Binary alloy on the fcc lattice, with V₁, V₂ and W

The infinite fcc lattice consists of the integer points (x, y, z) with x + y + z even, with metric R² = x² + y² + z². Each site has an occupation n = 0 or 1, and H = Σ V nᵢnⱼ + Σ W nᵢnⱼnₖ, counting each pair once, with couplings labelled by symmetry class. A solute atom has n = 1, and a host atom n = 0. W acts on every image of the right triangle (0,0,0), (2,0,0), (1,1,0) (12 per site).

class | R² | example | pairs per site
1 | 2 | (0,0,0) to (1,1,0) | 6
2 | 4 | (0,0,0) to (2,0,0) | 3

Bound the least energy per site E₀ at each concentration θ from 0 to 1, for (V₁, V₂, W) = (20, 5, −4), (5, −4, 2), (4, −1, 1), (8, 3, −1) and (20, 5, 2).

With spatial averages θ = ⟨n⟩, P = ⟨nᵢnⱼ⟩ and T = ⟨nᵢnⱼnₖ⟩, the energy per site is E = 6V₁P₁ + 3V₂P₂ + 12WT. An inequality that holds in every state of a small cluster can be averaged over all the cluster's symmetry images. That makes it a linear constraint on these moments in any configuration, periodic or not. Below, a, b, c, … are the values on a cluster's sites, in order, and brackets give the classes of their pairs. Coexisting domains of two structures attain the chord between their points (θ, E). Kanamori's method proves a chord to be E₀ by writing E minus the chord as a sum of nonnegative terms.

For (20, 5, −4), E = 120P₁ + 15P₂ − 48T. A search of periodic cells suggests these structures, with moments (θ, P₁, P₂, T):
I: the pure host; (0, 0, 0, 0); E = 0
II: solute atoms only where 3x + 5y − z ≡ 0 mod 12 (6-site cell, space group C2/m); (1/6, 0, 0, 0); E = 0
III: solute atoms only where 2x + z ≡ 0 mod 4 (4-site cell, D0₂₂ order); (1/4, 0, 1/6, 0); E = 5/2
IV: solute atoms only where y ≡ 0 mod 2 (2-site cell, L1₀ order); (1/2, 1/6, 1/2, 1/6); E = 39/2
V: host atoms only at (0,0,0), with periods (2,0,0), (0,2,0), (0,0,2) (4-site cell, L1₂ order); (3/4, 1/2, 3/4, 1/2); E = 189/4
VI: the pure solute; (1, 1, 1, 1); E = 87

On the right triangle a (0,0,0), b (2,0,0), c (1,1,0) [ac, bc in class 1; abc in T], ⟨ac(1−b) + bc(1−a)⟩ = 2P₁ − 2T, so L₁ = P₁ − T ≥ 0.
Chord I–II is exact, as E = 48L₁ + 72P₁ + 15P₂ ≥ 0.
On the regular octahedron a (1,0,−1), b (1,−1,0), c (0,0,0), d (2,0,0), e (1,1,0), f (1,0,1), add these lines, whose means follow the arrows:
  −4(a + b + c + d + e + f) → −24θ
  4(ab + ac + ad + ae + bc + bd + bf + ce + cf + de + df + ef) → 48P₁
  4(af + be + cd) → 12P₂
  −3(abe + abf + acd + acf + adf + aef + bcd + bce + bde + bef + cde + cdf) → −36T
Over 2⁶ states the least sum is −4, so L₂ = 1 − 6θ + 12P₁ + 3P₂ − 9T ≥ 0.
Chord II–III is exact, as E − (30θ − 5) = 3L₁ + 5L₂ + 57P₁ ≥ 0.
On the regular tetrahedron a (0,0,0), b (1,1,0), c (1,0,1), d (0,1,1) [all pairs in class 1], the integer N = a+b+c+d has ⟨N⟩ = 4θ and ⟨N²⟩ = 4θ + 12P₁, so (N−1)(N−2) ≥ 0 gives L₃ = 1 − 4θ + 6P₁ ≥ 0.
Chord III–IV is exact, as E − (68θ − 29/2) = 3L₁ + 5L₂ + (19/2)L₃ ≥ 0.
On (0,0,0), (2,0,0) [in class 2], L₄ = ⟨b(1−a)⟩ = θ − P₂ ≥ 0.
On the octahedron a (0,0,0), b (2,0,0), c (1,1,0), d (1,0,1), e (0,1,1), f (2,1,1), add:
  −3(a + b + e + f) − 4(c + d) → −20θ
  2(ac + ad + bc + bd + cd + ce + cf + de + df) + ae + bf → 20P₁
  2(ab + ef) → 4P₂
  −2(abc + abd + cef + def) → −8T
Over 2⁶ states the least sum is −6, so L₅ = 3 − 10θ + 10P₁ + 2P₂ − 4T ≥ 0.
Chord IV–V is exact, as E − (111θ − 36) = 9L₄ + 12L₅ ≥ 0.
On (0,0,0), (1,1,0) [in class 1], L₆ = ⟨(1−a)(1−b)⟩ = 1 − 2θ + P₁ ≥ 0.
On (0,0,0), (2,0,0), (1,1,0) [ac, bc in class 1; ab in 2; abc in T], L₇ = ⟨(1−a)(1−b)(1−c)⟩ = 1 − 3θ + 2P₁ + P₂ − T ≥ 0.
Chord V–VI is exact, as E − (159θ − 72) = 33L₁ + 57L₆ + 15L₇ ≥ 0.

The formation energies E − 87θ are −29/2 (II), −77/4 (III), −24 (IV) and −18 (V). A linear program at fixed θ also bounds E₀, starting from the range that the one-site moment leaves each term alone (Fréchet's inequalities). The table gives its bound at the θ of II, III, IV and V as larger clusters are admitted, and the worst gap there, relative to the 135/16 by which V beats a random arrangement with the same θ, which has E = 891/16.

θ | 1/6 | 1/4 | 1/2 | 3/4 | gap
each term alone (Fréchet) | −8 | −12 | −24 | 63/2 | 516%
plus L on ≤ 3 sites | 0 | 0 | 15/2 | 189/4 | 142%
plus L on ≤ 4 sites | 0 | 0 | 17 | 189/4 | 30%
plus L on ≤ 6 sites | 0 | 5/2 | 39/2 | 189/4 | 0

For (5, −4, 2), E = 30P₁ − 12P₂ + 24T. The candidates are:
I: θ = 0, E = 0
VII: solute atoms only at (0,0,0), with periods (2,0,0), (0,2,0), (0,0,2) (4-site cell, L1₂ order); (1/4, 0, 1/4, 0); E = −3
IV: θ = 1/2, E = 3
VIII: host atoms only where x − z ≡ 0 mod 3 (3-site cell, space group Immm); (2/3, 7/18, 4/9, 2/9); E = 35/3
IX: host atoms only where 2x + z ≡ 0 mod 4 (4-site cell, D0₂₂ order); (3/4, 1/2, 2/3, 5/12); E = 17
X: host atoms only where 3x + 5y − z ≡ 0 mod 12 (6-site cell, space group C2/m); (5/6, 2/3, 2/3, 1/2); E = 24
VI: θ = 1, E = 42

Chord I–VII is exact, as E + 12θ = 12L₄ + 30P₁ + 24T ≥ 0.
On the sites of L₅, add:
  −2(c + d) → −4θ
  2cd + ae + bf → 4P₁
  −2(ab + ef) → −4P₂
  2(abc + abd + cef + def) → 8T
Over 2⁶ states the least sum is −2, so L₈ = 1 − 2θ + 2P₁ − 2P₂ + 4T ≥ 0.
Chord VII–IV is exact, as E − (24θ − 9) = 3L₃ + 6L₈ ≥ 0.
On the sites of L₃, N = a+b+c+d has ⟨N⟩ = 4θ and ⟨N²⟩ = 4θ + 12P₁, so (N−2)(N−3) ≥ 0 gives L₉ = 3 − 8θ + 6P₁ ≥ 0.
On the sites of L₂, add:
  −(a + b + c + d + e + f) → −6θ
  −2(af + be + cd) → −6P₂
  abe + abf + acd + acf + adf + aef + bcd + bce + bde + bef + cde + cdf → 12T
Over 2⁶ states the least sum is −4, so L₁₀ = 2 − 3θ − 3P₂ + 6T ≥ 0.
Chord IV–VIII is exact, as E − (52θ − 23) = 5L₉ + 4L₁₀ ≥ 0.
On the sites of L₂, add:
  2(a + b + c + d + e + f) → 12θ
  −2(ab + ac + ad + ae + bc + bd + bf + ce + cf + de + df + ef) → −24P₁
  −8(af + be + cd) → −24P₂
  3(abe + abf + acd + acf + adf + aef + bcd + bce + bde + bef + cde + cdf) → 36T
Over 2⁶ states the least sum is −4, so L₁₁ = 1 + 3θ − 6P₁ − 6P₂ + 9T ≥ 0.
Chord VIII–IX is exact, as E − (64θ − 31) = 12L₇ + 5L₉ + 4L₁₁ ≥ 0.
Chord IX–X is exact, as E − (84θ − 46) = 30L₆ + 12L₇ + 4L₁₁ ≥ 0.
On the sites of L₄, L₁₂ = ⟨(1−a)(1−b)⟩ = 1 − 2θ + P₂ ≥ 0.
On the sites of L₇, ⟨a(1−b)(1−c) + b(1−a)(1−c)⟩ = 2θ − 2P₁ − 2P₂ + 2T, so L₁₃ = θ − P₁ − P₂ + T ≥ 0.
Chord X–VI is exact, as E − (108θ − 66) = 54L₆ + 12L₁₂ + 24L₁₃ ≥ 0.
The formation energies E − 42θ are −27/2 (VII), −18 (IV), −49/3 (VIII), −29/2 (IX) and −11 (X).

For (4, −1, 1), E = 24P₁ − 3P₂ + 12T. The candidates are:
I: θ = 0, E = 0
VII: θ = 1/4, E = −3/4
XI: solute atoms only where 2x + z ≡ 0, 1 mod 4 (4-site cell, chalcopyrite-like order); (1/2, 1/6, 1/3, 1/12); E = 4
VIII: θ = 2/3, E = 32/3
IX: θ = 3/4, E = 15
X: θ = 5/6, E = 20
VI: θ = 1, E = 33

Chord I–VII is exact, as E + 3θ = 3L₄ + 24P₁ + 12T ≥ 0.
On a (1,0,−1), b (0,1,−1), c (0,0,0), d (2,0,0), e (1,1,0), f (0,2,0), g (1,0,1), k (0,1,1), add:
  −(a + b + g + k) − 2e → −6θ
  ab + ae + be + eg + ek + gk → 6P₁
  −(cd + cf) → −2P₂
  acd + acg + bcf + bck + cde + cdg + cef + cfk → 8T
Over 2⁸ states the least sum is −2, so L₁₄ = 1 − 3θ + 3P₁ − P₂ + 4T ≥ 0.
Chord VII–XI is exact, as E − (19θ − 11/2) = (5/2)L₃ + 3L₁₄ ≥ 0.
On the regular octahedron a (1,0,−1), b (1,−1,0), c (0,0,0), d (2,0,0), e (1,1,0), f (1,0,1) [ab, ac, ad, ae, bc, bd, bf, ce, cf, de, df, ef in 1; af, be, cd in 2], N = a+b+c+d+e+f has ⟨N⟩ = 6θ and ⟨N²⟩ = 6θ + 24P₁ + 6P₂, so (N−3)(N−4) ≥ 0 gives L₁₅ = 2 − 6θ + 4P₁ + P₂ ≥ 0.
Chord XI–VIII is exact, as E − (40θ − 16) = 2L₉ + 2L₁₀ + 3L₁₅ ≥ 0.
Chord VIII–IX is exact, as E − (52θ − 24) = 15L₇ + 2L₉ + 3L₁₁ ≥ 0.
Chord IX–X is exact, as E − (60θ − 30) = 12L₆ + 15L₇ + 3L₁₁ ≥ 0.
Chord X–VI is exact, as E − (78θ − 45) = 36L₆ + 9L₁₂ + 12L₁₃ ≥ 0.
The formation energies E − 33θ are −9 (VII), −25/2 (XI), −34/3 (VIII), −39/4 (IX) and −15/2 (X).

For (8, 3, −1), E = 48P₁ + 9P₂ − 12T. The candidates are:
I: θ = 0, E = 0
II: θ = 1/6, E = 0
III: θ = 1/4, E = 3/2
XII: solute atoms only where x − z ≡ 0 mod 3 (3-site cell, space group Immm); (1/3, 1/18, 1/9, 0); E = 11/3
XI: θ = 1/2, E = 10
V: θ = 3/4, E = 99/4
VI: θ = 1, E = 45

Chord I–II is exact, as E = 12L₁ + 36P₁ + 9P₂ ≥ 0.
Chord II–III is exact, as E − (18θ − 3) = 3L₂ + 12P₁ + 15T ≥ 0.
Chord III–XII is exact, as E − (26θ − 5) = 3L₂ + 2L₃ + 15T ≥ 0.
On the sites of L₁₅, N = a+b+c+d+e+f has ⟨N⟩ = 6θ and ⟨N²⟩ = 6θ + 24P₁ + 6P₂, so (N−2)(N−3) ≥ 0 gives L₁₆ = 1 − 4θ + 4P₁ + P₂ ≥ 0.
On the sites of L₂, add:
  −3(a + b + c + d + e + f) → −18θ
  2(ab + ac + ad + ae + bc + bd + bf + ce + cf + de + df + ef) → 24P₁
  2(af + be + cd) → 6P₂
  −(abe + abf + acd + acf + adf + aef + bcd + bce + bde + bef + cde + cdf) → −12T
Over 2⁶ states the least sum is −4, so L₁₇ = 2 − 9θ + 12P₁ + 3P₂ − 6T ≥ 0.
Chord XII–XI is exact, as E − (38θ − 9) = 2L₃ + 3L₁₆ + 2L₁₇ ≥ 0.
On the sites of L₁₄, add:
  −2(d + f) − 3(a + b + g + k) − 4e − 6c → −26θ
  2(ac + bc + ce + cg + ck) + ab + ad + ae + be + bf + de + dg + ef + eg + ek + fk + gk → 22P₁
  2(cd + cf) + ag + bk → 6P₂
  −(acd + acg + bcf + bck + cde + cdg + cef + cfk) → −8T
Over 2⁸ states the least sum is −8, so L₁₈ = 4 − 13θ + 11P₁ + 3P₂ − 4T ≥ 0.
Chord XI–V is exact, as E − (59θ − 39/2) = (5/2)L₉ + 3L₁₈ ≥ 0.
Chord V–VI is exact, as E − (81θ − 36) = 3L₁ + 27L₆ + 9L₇ ≥ 0.
The formation energies E − 45θ are −15/2 (II), −39/4 (III), −34/3 (XII), −25/2 (XI) and −9 (V).

For (20, 5, 2), E = 120P₁ + 15P₂ + 24T. The candidates are:
I: θ = 0, E = 0
II: θ = 1/6, E = 0
III: θ = 1/4, E = 5/2
XII: θ = 1/3, E = 25/3
XI: θ = 1/2, E = 27
VIII: θ = 2/3, E = 176/3
IX: θ = 3/4, E = 80
X: θ = 5/6, E = 102
VI: θ = 1, E = 159

Chord I–II is exact, as E = 120P₁ + 15P₂ + 24T ≥ 0.
Chord II–III is exact, as E − (30θ − 5) = 5L₂ + 60P₁ + 69T ≥ 0.
Chord III–XII is exact, as E − (70θ − 15) = 5L₂ + 10L₃ + 69T ≥ 0.
On a (1,0,−1), b (0,1,−1), c (1,−1,0), d (0,0,0), e (2,0,0), f (−1,1,0), g (1,1,0), k (0,2,0), l (0,−1,1), m (−1,0,1), o (1,0,1), p (0,1,1), r (2,1,1), s (1,2,1), t (0,0,2), u (1,1,2), add:
  −6(a + b + c + e + f + k + l + m + r + s + t + u) − 17(d + g + o + p) → −140θ
  5(dg + do + dp + go + gp + op) + 3(ab + ac + ad + ae + ag + bd + bf + bg + bk + cd + ce + cl + co + df + dl + dm + eg + eo + er + fk + fm + fp + gk + gr + gs + kp + ks + lm + lo + lt + mp + mt + or + ot + ou + ps + pt + pu + rs + ru + su + tu) → 156P₁
  3(ado + ago + bdp + bgp + cdg + cgo + deg + deo + dfg + dgk + dkp + dlp + dmo + dot + dpt + fgp + gos + gou + gpr + gpu + lop + mop + opr + ops) → 72T
Over 2¹⁶ states the least sum is −38, so L₁₉ = 19 − 70θ + 78P₁ + 36T ≥ 0.
Chord XII–XI is exact, as E − (112θ − 29) = (4/3)L₃ + 15L₁₆ + (2/3)L₁₉ ≥ 0.
Chord XI–VIII is exact, as E − (190θ − 68) = 2L₉ + 4L₁₀ + 27L₁₅ ≥ 0.
Chord VIII–IX is exact, as E − (256θ − 112) = 93L₇ + 2L₉ + 13L₁₁ ≥ 0.
Chord IX–X is exact, as E − (264θ − 118) = 12L₆ + 93L₇ + 13L₁₁ ≥ 0.
Chord X–VI is exact, as E − (342θ − 183) = 144L₆ + 39L₁₂ + 24L₁₃ ≥ 0.
The formation energies E − 159θ are −53/2 (II), −149/4 (III), −134/3 (XII), −105/2 (XI), −142/3 (VIII), −157/4 (IX) and −61/2 (X).

The searches whose results were kept took 3 s.